Density-matrix conditions for a C₉H₉ cation with one square in the Hubbard model

The neutral parent is C₉H₉, with the SMILES [CH2]C(=C)C1=CC(C=C)=C1. Its nine carbons, numbered in that order, have one π orbital each, and the nine bonds are 1–2–3, 4–5–6–7–8, 2–4, 4–9 and 6–9. The Hamiltonian is H = −t Σ hᵢⱼ + U Σ nᵢ↑nᵢ↓, where hᵢⱼ = Σσ (c†ᵢσ cⱼσ + h.c.) hops along a bond. Here t = 1 and U = 2, so energies are in units of t.

We bound E₀, the lowest energy of this finite lattice model with eight π electrons and any spin, by minimizing ⟨H⟩ under conditions that every two-electron density matrix obeys. The dual solutions are verified in interval arithmetic.

Bounds are rounded outwards (lower ones down, upper ones up). Gaps, gains and their percentages come from the printed numbers.

The Hückel levels are ±2.327, ±1.608, ±1 and 0 (three times), so eight free electrons leave an open shell, with two in the three orbitals at 0. The best determinant found, which breaks spin symmetry with |n↑ − n↓| up to 0.69, gives E₀ ≤ −6.918 and a Lanczos vector of spin 0 over 15,876 determinants gives E₀ ≤ −7.352, a correlation energy of 0.434.

Averaged over spin rotations and the four permutations of the atoms that preserve H, the one- and two-electron density matrices have 840 distinct entries, which fix ⟨H⟩ and are tied by ⟨Σnᵢ⟩ = 8 and ⟨c†c(Σnᵢ − 8)⟩ = 0. Condition D asks for ⟨A†A⟩ ≥ 0 for every combination A of products cc, which gives blocks of 45 singlet and 36 triplet pairs. Alone, it lets all 28 electron pairs take the ground state of two electrons with the one-body terms divided by 7. That energy is at least −0.5895 for a singlet and −0.5622 for a triplet, so E₀ ≥ 28×(−0.5895) = −16.5060. This puts 6.88 electrons in one orbital.

Q does the same for c†c†, and G for c†c less a constant, with 81 charge and 81 spin operators. T1 and T2 ask for ⟨A†A + AA†⟩ ≥ 0 with A made of ccc or of c†cc, in which three-electron terms cancel; T2 has 729 spin-½ and 324 spin-3/2 operators. Symmetry splits the blocks further.

conditions | largest block | seconds | E₀ ≥ | gap/correlation energy
DQ | 30 | 0.8 | −8.379 | 237%
DG | 51 | 1.8 | −7.624 | 63%
DQG | 51 | 2.2 | −7.571 | 50%
DQG + T1 | 126 | 7.4 | −7.464 | 26%
DQG + T2 terms within a bond | 51 | 2.3 | −7.571 | 50%
DQG + T2 terms on any two atoms | 139 | 4.2 | −7.538 | 43%
DQG + T1 + T2 | 385 | 71 | −7.397 | 10%

The optima found violate the missing conditions by these lowest eigenvalues, for A with a unit vector of coefficients over distinct products of spin orbitals.

optimum | Q (singlet, triplet) | G (charge, spin) | T1 (spin ½, 3/2) | T2 (spin ½, 3/2)
D | −2.8, −2.8 | −6.3, −21 | −2.9, −2.9 | −21, −21
DQ | imposed | −0.26, −0.24 | −0.077, −0.038 | −0.33, −0.28
DG | −0.038, −0.0070 | imposed | −0.047, −0.026 | −0.060, −0.037
DQG | imposed | imposed | −0.031, −0.021 | −0.033, −0.037
DQG + T1 | imposed | imposed | imposed | −0.015, −0.023

A most violated T2 operator at the DQG optimum has 0%, 46% and 54% of its weight on one, two and three atoms. Of the 0.174 that T1 and T2 gain together, T1 alone brings 61% and T2 within bonds 0%. Taking one block out of DQG lowers its unrounded bound by 0.203 for D's singlets, 0.193 for G's spin block, 0.050 for Q's singlets, 0.035 for G's charge block, 0.005 for D's triplets and 0.001 for Q's triplets. Some of the uncertified optimal moments compare with the symmetry-averaged trial state's as follows.

moment | DQ | DQG | all five | trial state
⟨n₁⟩ | 0.904 | 0.909 | 0.922 | 0.939
⟨n₂⟩ | 0.940 | 0.939 | 0.945 | 0.955
⟨n₄⟩ | 0.840 | 0.819 | 0.787 | 0.770
⟨n₅⟩ | 0.886 | 0.906 | 0.943 | 0.962
⟨n₆⟩ | 0.839 | 0.822 | 0.782 | 0.746
⟨n₁↑n₁↓⟩ | 0.030 | 0.059 | 0.072 | 0.080
⟨n₂↑n₂↓⟩ | 0.083 | 0.148 | 0.162 | 0.171
⟨n₄↑n₄↓⟩ | 0.036 | 0.085 | 0.096 | 0.102
⟨n₅↑n₅↓⟩ | 0.035 | 0.080 | 0.106 | 0.116
⟨n₆↑n₆↓⟩ | 0.035 | 0.088 | 0.098 | 0.098
⟨h₁₂⟩ | 1.167 | 1.135 | 1.133 | 1.147
⟨h₂₄⟩ | 0.794 | 0.871 | 0.889 | 0.876
⟨h₄₅⟩ | 0.918 | 0.912 | 0.919 | 0.929
⟨h₅₆⟩ | 0.863 | 0.873 | 0.886 | 0.890
⟨h₆₇⟩ | 0.955 | 1.002 | 0.996 | 0.993
⟨S₁·S₂⟩ | −0.476 | −0.252 | −0.226 | −0.229
⟨S₂·S₄⟩ | −0.198 | −0.119 | −0.113 | −0.100
⟨S₄·S₅⟩ | −0.289 | −0.169 | −0.140 | −0.133
⟨S₅·S₆⟩ | −0.254 | −0.156 | −0.129 | −0.108
natural occupation 3 | 1.931 | 1.863 | 1.860 | 1.881
natural occupation 4 | 0.850 | 0.888 | 0.957 | 1.000
natural occupation 5 | 0.792 | 0.855 | 0.955 | 1.000
natural occupation 6 | 0.358 | 0.325 | 0.186 | 0.101

As U varies, the first three rungs give these lower bounds.

U | best determinant | trial spin | E₀ ≤ | DQ | DG | DQG | last gap/correlation energy
−4 | −20.043 | 0 | −20.777 | −112.913 | −21.150 | −21.067 | 40%
1 | −8.342 | 0 | −8.466 | −8.890 | −8.554 | −8.532 | 53%
2 | −6.918 | 0 | −7.352 | −8.379 | −7.624 | −7.571 | 50%
4 | −4.867 | 0 | −5.803 | −7.819 | −6.515 | −6.384 | 62%
8 | −3.265 | 1 | −4.296 | −7.331 | −5.650 | −5.398 | 107%
16 | −2.638 | 1 | −3.283 | −6.995 | −5.185 | −4.829 | 240%